Bounds on the magnetization curve of the spin-1/2 Heisenberg antiferromagnet on the bilayer square lattice, J = (1, 1/3)

Spins 1/2 sit on the infinite bilayer square lattice. Its 2D cell has two sites (A1, A2), and A1(1,0) is A1 shifted by (1,0) cells. Each cell's five bonds form two symmetry classes:
class 1, J₁ = 1: A1–A1(1,0), A1–A1(0,1), A2–A2(1,0), A2–A2(0,1) (in a layer, making separate nets)
class 2, J₂ = 1/3: A1–A2 (rungs, making dimers)
H = Σ J Sᵢ·Sⱼ − h Σ Sᶻᵢ counts each bond once, with ħ = 1. Bound the ground-state energy per site e at every h ≥ 0, and the field h* at which all spins become polarized.

Decimal bounds and ranges are rounded outwards (lower ends down, upper ends up). Gaps and the trial energy's size come from the rounded bounds.

Let c₁, c₂ be the mean of ⟨S·S⟩ over each class, and m that of ⟨Sᶻ⟩. Then e = 2c₁ + (1/6)c₂ − hm. A piece with total spin T has Tᶻ ≤ T, so any rising line under its levels, plotted against T, is an operator inequality in Tᶻ. Averaged over the piece's symmetry copies, it holds for these means in any state. S₁, S₂, … are a piece's spins as listed, and a sum of spins shares its letter with its quantum number.

The bond A1–A1(1,0) has levels −3/4, 1/4 at T = 0, 1, so c₁ ≥ max[−3/4, 2m − 3/4].
The bond A1–A2 likewise gives c₂ ≥ max[−3/4, 2m − 3/4].
(a) On the four-arm star {A1, A1(1,0), A1(−1,0), A1(0,1), A1(0,−1)}, K = S₂+S₃+S₄+S₅ and T = S₁+K give S₁·K = (1/2)T(T+1) − (1/2)K(K+1) − 3/8. Its lowest level for each T is −1, −3/2, 1 at T = 1/2, 3/2, 5/2, and Tᶻ averages to 5m. So
  4c₁ ≥ max[−3/2, (25/2)m − 21/4].
(b) On the square {A1, A1(1,1), A1(1,0), A1(0,1)} (opposite corners first), K = S₁+S₂, L = S₃+S₄ and T = K+L give K·L = (1/2)T(T+1) − (1/2)L(L+1) − (1/2)K(K+1). Its lowest level for each T is −2, −1, 1 at T = 0, 1, 2, and Tᶻ averages to 4m. So
  4c₁ ≥ max[−2, 4m − 2, 8m − 3].
(c) On the five-arm star {A1, A2, A1(1,0), A1(−1,0), A1(0,1), A1(0,−1)}, K = S₂+…+S₆ and T = S₁+K give S₁·K = (1/2)T(T+1) − (1/2)K(K+1) − 3/8. Its lowest level for each T is −3/4, −5/4, −7/4, 5/4 at T = 0, 1, 2, 3, and Tᶻ averages to 6m. So
  4c₁ + c₂ ≥ max[−7/4, 18m − 31/4].

Minimizing e under these, with c₁ ≤ 1/4, c₂ ≤ 1/4 and |m| ≤ 1/2, gives a broken line:
h | optimal c₁, c₂ | optimal m | e ≥
0 to 4/3 | −3/8, −1/4 | 1/8 | −19/24 − (1/8)h
4/3 to 7/3 | −1/3, −5/12 | 1/6 | −53/72 − (1/6)h
7/3 to 13/3 | −1/4, −1/4 | 1/4 | −13/24 − (1/4)h
above 13/3 | 1/4, 1/4 | 1/2 | 13/24 − (1/2)h
As e is concave in h, and its slope is at least −1/2, only the corners need proof, each by a positive combination of the inequalities:
  h = 0: e = (4/3)c₁ + (1/6)(4c₁ + c₂) ≥ −1/2 − 7/24 = −19/24
  h = 4/3: e = (4/3)(c₁ − m) + (1/6)(4c₁ + c₂) ≥ −2/3 − 7/24 = −23/24
  h = 7/3: e = (1/6)(c₂ − 2m) + 2(c₁ − m) ≥ −1/8 − 1 = −9/8
  h = 13/3: e = 2(c₁ − 2m) + (1/6)(c₂ − 2m) ≥ −3/2 − 1/8 = −13/8

Trial states give upper bounds. In the cone state the spins have azimuth 0° at A1, 180° at A2, advancing by 180° and 180° per cell along the axes, and one polar angle θ. So e ≤ −(13/24) sin²θ + (13/24) cos²θ − (1/2)h cos θ, which is least at cos θ = (3/13)h, up to 1.
State 1 has all spins up: c₁ = 1/4, c₂ = 1/4 and m = 1/2, so e ≤ 13/24 − (1/2)h.

The pieces are added one at a time below. Gaps are relative to 0.541, the size of the trial energy at h = 0. The last column is what the inequalities allow once e is at most the trial energy, before that is rounded.
h | e ≥ from bonds | with (a) | with (b) | with (c) | e ≤ | gap | m over its saturated value
0 | −1.625 | −0.875 | −0.875 | −0.792 | −0.541 (cone) | 46% | ≤ 0.50
1 | −1.625 | −1.000 | −0.959 | −0.917 | −0.599 (cone) | 59% | ≤ 0.62
2 | −1.625 | −1.188 | −1.084 | −1.070 | −0.772 (cone) | 55% | ≤ 0.74
3 | −1.625 | −1.375 | −1.292 | −1.292 | −1.060 (cone) | 43% | 0.17 to 0.85
4 | −1.625 | −1.563 | −1.542 | −1.542 | −1.464 (cone) | 14% | 0.40 to 0.97

Above h = 13/3 the lower bound equals the polarized state's energy, so h* ≤ 13/3 < 4.334. The cone is lower than that state up to h = 13/3. So h* = 13/3 exactly.